Barta's bound for the XXZ model on a 16-site fragment of the honeycomb lattice

For 16 spins 1/2, H = Σ (SᵢˣSⱼˣ + SᵢʸSⱼʸ + 0.5 SᵢᶻSⱼᶻ) over 16 bonds: 1–2, 2–4, 3–4, 3–7, 4–8, 5–6, 5–9, 8–9, 8–10, 9–11, 10–13, 11–12, 11–14, 12–15, 13–14, 15–16. Bound the lowest energy E with total Sᶻ = 0, and the step from E to the lowest energy with Sᶻ = 1.

Bounds are rounded outwards (lower ones down, upper ones up) unless marked “about”, and the stars' minima are rounded down. Errors and the step's range come from the printed bounds.

Rotating the sublattice {2,3,5,8,11,13,15} by π about z (Marshall) makes every exchange element −1/2, so E ≥ min Hψ/ψ for any ψ > 0 on the 12,870 configurations with 8 spins down. If a counts antiparallel bonds, ψ = 1 has Hψ/ψ = 2 − 0.75a. As a is at most 15 and averages 16×2×8×8/(16×15) = 128/15, −9.25 ≤ E ≤ −4.400.

Take ψ = tᵃ with t = 1.28. Exchanging an antiparallel bond's spins adds −½t^(the change in a) to the diagonal energy. The worst configuration at each a:
a | configurations | down spins of the worst | Hψ/ψ
15 | 12 | {1,4,5,7,8,11,13,15} | −1.75 − ½(7t⁻¹ + 4t⁻² + 3t⁻³ + t⁻⁴) ≥ −6.607
14 | 56 | {1,4,6,7,8,11,13,15} | −1.5 − ½(t + 1 + 6t⁻¹ + 4t⁻² + 2t⁻³) ≥ −6.682
13 | 184 | {1,3,4,6,9,11,13,15} | −1.25 − ½(t + 3 + 7t⁻¹ + 2t⁻²) ≥ −6.735
12 | 554 | {1,4,6,7,8,11,14,15} | −1 − ½(t² + 2t + 2 + 6t⁻¹ + t⁻²) ≥ −6.749
11 | 1244 | {1,6…10,14,15} | −0.75 − ½(t⁴ + 2t + 3 + 4t⁻¹ + t⁻²) ≥ −6.740
10 | 1984 | {1,6…11,15} | −0.5 − ½(t⁴ + t² + 4t + 3t⁻¹ + t⁻²) ≥ −6.699
9 | 2436 | {2,3,4,5,12,13,14,15} | −0.25 − ½(t⁴ + t² + 6t + t⁻¹) ≥ −6.643
8 | 2486 | {2…6,13,14,15} | −½(t⁴ + 2t³ + t² + 2t + 1 + t⁻¹) ≥ −6.430
7 | 1968 | {2,3,4,6,11,12,13,14} | 0.25 − ½(2t⁴ + 2t² + 3t) ≥ −5.993
6 | 1220 | {1,2,5,6,10,12,13,15} | 0.5 − ½(4t³ + t² + t) ≥ −5.154
5 | 524 | {1,2,3,4,11,12,13,14} | 0.75 − ½(2t⁴ + 2t² + t) ≥ −4.213
4 | 166 | {1,2,3,4,7,11,12,14} | 1 − ½(2t⁴ + 2t²) ≥ −3.323
3 | 32 | {1,2,4,5,6,8,9,10} | 1.25 − ½(t⁴ + t³ + t²) ≥ −1.960
2 | 4 | {5,6,8,9,10,11,13,14} | 1.5 − ½(t⁴ + t³) ≥ −0.891
So E ≥ −6.749. Raising t worsens the row a = 11, and lowering it a = 12. Numerically, those values of a hold 22% and 24% of the true state's weight.

For comparison, a star of d bonds with Sᶻ = m has its lowest level at −Δ/4 − ½√((d+1)²/4 + (Δ² − 1)m²) if |m| ≤ (d − 1)/2, where Δ = 0.5 is the zz coupling. Its polarized states, at Δd/4, lie higher. H is the sum of the stars of 2 and 3 bonds around {2,3,5,8,11,13,15}, with the minima −0.125 − ½√(1.5² − 0.75×0.5²) and −0.125 − 4/4, so E ≥ −5×0.844 − 2×1.125 = −6.47.

The eigenvector certifies −5.95047 ≤ E ≤ −5.95046. Barta's and Rayleigh's bounds, each optimized, with parameters counted after symmetry and errors relative to that upper end:
  tᵃ (1 parameter): −6.749 (13%) and −5.574 (6.3%)
  a factor per bond (14 parameters, 0.1 s): −6.429 (8.0%) and −5.818 (2.2%)
  + pairs at distance 2 (32 parameters, 0.7 s): −6.271 (5.4%) and −5.917 (0.56%)
  + all pairs (80 parameters, 5 s): −6.082 (2.2%) and −5.9439 (0.11%)
Rayleigh's best t is about 1.477, and at its unrounded value Barta's bound is about −9.0.

With 7 spins down, such functions give [−6.033, −5.8676]. So by them alone the step lies between −6.033 + 5.9439 = −0.0891 and −5.8676 + 6.082 = 0.2144, which doesn't even show its sign. That sector's eigenvector certifies [−5.87707, −5.87706], and the two eigenvectors narrow the difference to [0.07339, 0.07341].